The best order of 7 unequal inverse-square repellers in a quartic well

7 classical particles move on the x axis: 3 of kind A (charge q = 1, trap energy 0.25x⁴), 3 of kind B (charge q = 2, trap energy 0.5x⁴) and 1 of kind C (charge q = 6, trap energy 1.5x⁴). A pair at distance r adds qq′/r². Find the order in the ground state, and enclose its energy E₀.

Bounds, including the cost of other orders, are rounded outwards (lower ones down, upper ones up), and the closest rival's energy down and its slack up. Percentages come from the printed bounds.

In a fixed order each pair energy is convex in x′ − x, so it lies above its tangent at trial positions, a constant force 2qq′/r³. The particles then decouple. With G the net force on one from the others, minimizing qx⁴/4 − Gx gives E ≥ E_trial − Σ [qx⁴/4 − Gx + ¾(G⁴/q)^(1/3)] for that whole order. Take AACBBBA at −2.423, −1.843, −0.928, 0.158, 0.937, 1.701, 2.398. For each later particle, a row gives the distance, the pair energy and the force on that particle.
A₁ | 0.58, 2.97265, 10.251 | 1.495, 2.68453, 3.591 | 2.581, 0.30023, 0.233 | 3.36, 0.17715, 0.105 | 4.124, 0.1176, 0.057 | 4.821, 0.04303, 0.018
A₂ | 0.915, 7.16653, 15.665 | 2.001, 0.4995, 0.499 | 2.78, 0.25879, 0.186 | 3.544, 0.15924, 0.09 | 4.241, 0.0556, 0.026
C₃ | 1.086, 10.1747, 18.738 | 1.865, 3.45004, 3.7 | 2.629, 1.7362, 1.321 | 3.326, 0.54238, 0.326
B₄ | 0.779, 6.59151, 16.923 | 1.543, 1.68007, 2.178 | 2.24, 0.3986, 0.356
B₅ | 0.764, 6.85288, 17.939 | 1.461, 0.93698, 1.283
B₆ | 0.697, 4.11684, 11.813
particle | G | qx³ | slack
A₁ | −14.255 | −14.225 | 2.5×10⁻⁵
A₂ | −6.215 | −6.26 | 0.00010
C₃ | −4.829 | −4.795 | 3.7×10⁻⁵
B₄ | 0.013 | 0.008 | 7.7×10⁻⁵
B₅ | 1.692 | 1.645 | 0.00021
B₆ | 9.772 | 9.843 | 0.00015
A₇ | 13.822 | 13.789 | 3.1×10⁻⁵
The rows' pair energies sum to 6.29519 + 8.13966 + 15.90332 + 8.67018 + 7.78986 + 4.11684, and the trap adds 25.45211. The minimum for AACBBBA is therefore in [76.3665, 76.3672].

trial for AACBBBA | lower | upper | gap/E₀
equal spacing 0.8 from −2.4, matched to the equilibrium | −3 | 83 | 113%
equilibrium rounded to 0.1 | 61 | 77 | 21%
equilibrium rounded to 0.01 | 76.273 | 76.370 | 0.13%
equilibrium rounded to 0.001 | 76.36653 | 76.36717 | 0.00084%

The closest rival, ABBBACA, taken at −2.423, −1.733, −0.982, −0.228, 0.42, 1.323, 2.326, has the unbalanced forces 4×10⁻⁶, 0.05, −0.066, 0.038, −0.02, −0.028, 0.026, so it can't go below its energy less its slack, 76.535 − 0.008 = 76.527. Certifying all 70 orders (up to reflection) at their equilibria, in interval arithmetic, took 0.1 s. The table has the lowest 14 and the highest two.
rank | order | spacings | E, at least
1 | AACBBBA | 0.58, 0.91, 1.09, 0.78, 0.76, 0.70 | 76.36713
2 | ABBBACA | 0.69, 0.75, 0.75, 0.65, 0.90, 1.00 | 76.535
3 | ABBACBA | 0.70, 0.76, 0.65, 0.92, 1.06, 0.70 | 76.797
4 | AABBBCA | 0.56, 0.63, 0.75, 0.77, 1.07, 1.01 | 76.845
5 | ABBABCA | 0.69, 0.75, 0.62, 0.63, 1.06, 1.00 | 76.930
6 | AACABBB | 0.58, 0.91, 0.91, 0.65, 0.76, 0.78 | 77.071
7 | ABABBCA | 0.69, 0.62, 0.62, 0.77, 1.06, 1.00 | 77.090
8 | AABBCBA | 0.56, 0.64, 0.77, 1.09, 1.07, 0.71 | 77.111
9 | ABABCBA | 0.69, 0.63, 0.64, 1.08, 1.06, 0.70 | 77.270
10 | ABACBBA | 0.70, 0.65, 0.91, 1.08, 0.77, 0.70 | 77.281
11 | AABCBBA | 0.56, 0.64, 1.07, 1.08, 0.78, 0.70 | 77.43
12 | AACBABB | 0.58, 0.91, 1.07, 0.64, 0.63, 0.78 | 77.52
13 | AACBBAB | 0.58, 0.91, 1.08, 0.77, 0.63, 0.64 | 77.52
14 | ABBACAB | 0.70, 0.76, 0.65, 0.92, 0.90, 0.66 | 77.60
69 | BBAAABC | 0.75, 0.59, 0.48, 0.48, 0.60, 1.01 | 82.04
70 | BAAABBC | 0.61, 0.48, 0.48, 0.59, 0.74, 1.03 | 82.16
The first equilibrium's energy is at most 76.36714. So 76.36713 ≤ E₀ ≤ 76.36714, and the ground state is AACBBBA. Any inequivalent order costs at least 0.16 more, about 0.21% of E₀.